Sum-rule bounds on the polarizability of PH₂Li

PH₂Li has the mirror plane yz, with z pointing from P to Li and the PH₂ bisector tilted by ω from −z towards +y. It has P–H = 1.44 Å, P–Li = 2.35 Å, ∠HPH = 92° and ω = 89°. Ĥ is the Coulomb Hamiltonian of 8 electrons (12 more are frozen) in 8 orbitals: 6a′² 2a″² 7a′² 8a′² of Hartree–Fock (RHF) in aug-cc-pVDZ, and the 4 virtual combinations spanning their coupled response to an electric field along z. Its rounded integrals define a finite-basis problem, not the continuum one. Energies are in Eh, with totals counted from E(RHF) = −349.347 Eh. The Fock levels are 6a′ −0.753 (62% on P), 2a″ −0.449 (55% on H), 7a′ −0.357 (74% on P), 8a′ −0.265 (89% on P), v₁ 0.045 (89% on Li), v₂ 0.179, v₃ 0.228 and v₄ 0.340. Percentages are uncertified weights of orbitals on sets of like atoms and, below, of vectors in excitations i → a of the RHF determinant (only the largest are listed).

ψ is the lowest of 924 ¹A′ states (in Cs). An excited state n, at ω above it, has strength s = |⟨n|Z|ψ⟩|², where Z sums the electrons' coordinates. Bound α_zz = 2Σs/ω in atomic units, from the sums m_k = Σsωᵏ, which are expectation values in ψ, and a sharp floor under ω. Bounds are rounded outwards. Widths are taken from the printed bounds; other table entries, intermediate steps and diagnostics use unrounded values.

Z takes ψ into 923 excited ¹A′ states, as 54% 8a′ → v₁, 18% 7a′ → v₂ and 14% 2a″ → v₃. The lowest (93% 8a′ → v₁) has ω ≥ Δ = 0.136. Both ψ and Δ come from an untimed diagonalization, and are then verified. The sums are m₀ = 8.02385, m₁ = 2.12856, m₂ = 0.773834 and m₃ = 0.354566. Putting every ω at Δ gives Unsöld's α_zz ≤ 2m₀/Δ = 16.048/0.136 ≈ 118. The mean is a₁ = m₁/m₀ = 0.26528, so by convexity α_zz ≥ 16.048/0.26528 ≈ 60.4. With the variance b₁² = m₂/m₀ − a₁² ≈ 0.026069, the worst case is a 2×2 matrix with elements a₁, b₁ and a* that has one level at Δ. That needs a* = 0.136 + 0.026069/(0.26528 − 0.136) ≈ 0.3376, so α_zz ≤ 16.048/(0.26528 − 0.026069/0.3376) ≈ 85.4. From m₃ the true element is a₂ ≈ 0.4484, and 16.048/(0.26528 − 0.026069/0.4484) ≈ 77.4 is a lower bound again. In general the sums through m_2k fix k Lanczos steps, and α_zz = 2m₀/(a₁ − b₁²/(a₂ − b₂²/…)). As the derivatives of 1/ω alternate in sign, this is too low when cut off after a_k (Gauss), and too high when closed by the a* that puts a pole at Δ (Radau):
k | a_k | b_k | a* | α_zz ≥ | ≤ | width/middle
1 | 0.2653 | 0.1615 | 0.3376 | 60.4 | 85.4 | 34%
2 | 0.4484 | 0.2712 | 0.8001 | 77.4 | 83.6 | 7.7%
3 | 1.121 | 0.4749 | 0.8390 | 81.3 | 83.1 | 2.2%
4 | 1.206 | 0.5281 | 0.8964 | 82.39 | 82.89 | 0.61%
5 | 1.420 | 0.7168 | 1.117 | 82.65 | 82.84 | 0.23%
6 | 1.609 | 0.7414 | 1.254 | 82.762 | 82.826 | 0.077%
7 | 2.021 | 0.9472 | 1.306 | 82.794 | 82.821 | 0.033%
8 | 2.247 | 0.9594 | 1.114 | 82.805 | 82.817 | 0.014%

The 8 steps take 8 ms. At k = 2, Gauss puts the rounded strengths 5.991 at 0.171 and 2.033 at 0.542, and Radau 4.590 at 0.136, 3.326 at 0.421 and 0.108 at 0.957. The uncertified spectrum's main lines are 4.38 at 0.136 (93% 8a′ → v₁), 1.09 at 0.327 (92% 7a′ → v₂) and 1.80 at 0.466 (67% 2a″ → v₃). Radau's pole at Δ gives 81% of its bound, and the real level 78% of α_zz. The upper side has 12% of the unrounded slack. The oscillator strengths sum to 2m₁ = 4.26, against 8 active electrons.

For comparison, coupled Hartree–Fock with all electrons and all of aug-cc-pVDZ gives α_zz = 64.5 (uncertified). At a frequency ν < 0.136, 2/ω becomes 1/(ω − ν) + 1/(ω + ν). At k = 8, the ν² coefficient of α_zz lies in [3604.0, 3611.5], and α_zz(ν) in:
ν | k = 1 | k = 2 | k = 8
0.041 | [61.9, 92.7] | [81.7, 90.5] | [89.445, 89.474]
0.082 | [66.8, 126.9] | [98.4, 122.7] | [120.24, 120.46]
0.12 | [76.0, 339.1] | [145, 323] | [303.8, 310.3]

Changing P–Li from 2.35 Å, with new orbitals:
P–Li | Δ | m₀ | a₁ | b₁ | α_zz at k = 1 | at k = 8
2.00 Å | 0.152 | 7.162 | 0.2945 | 0.145 | [48.6, 63.9] | [61.6047, 61.6136]
2.70 Å | 0.113 | 9.198 | 0.2199 | 0.171 | [83.6, 127.6] | [124.742, 124.773]

So α_zz rises at each step from 2.00 Å to 2.70 Å.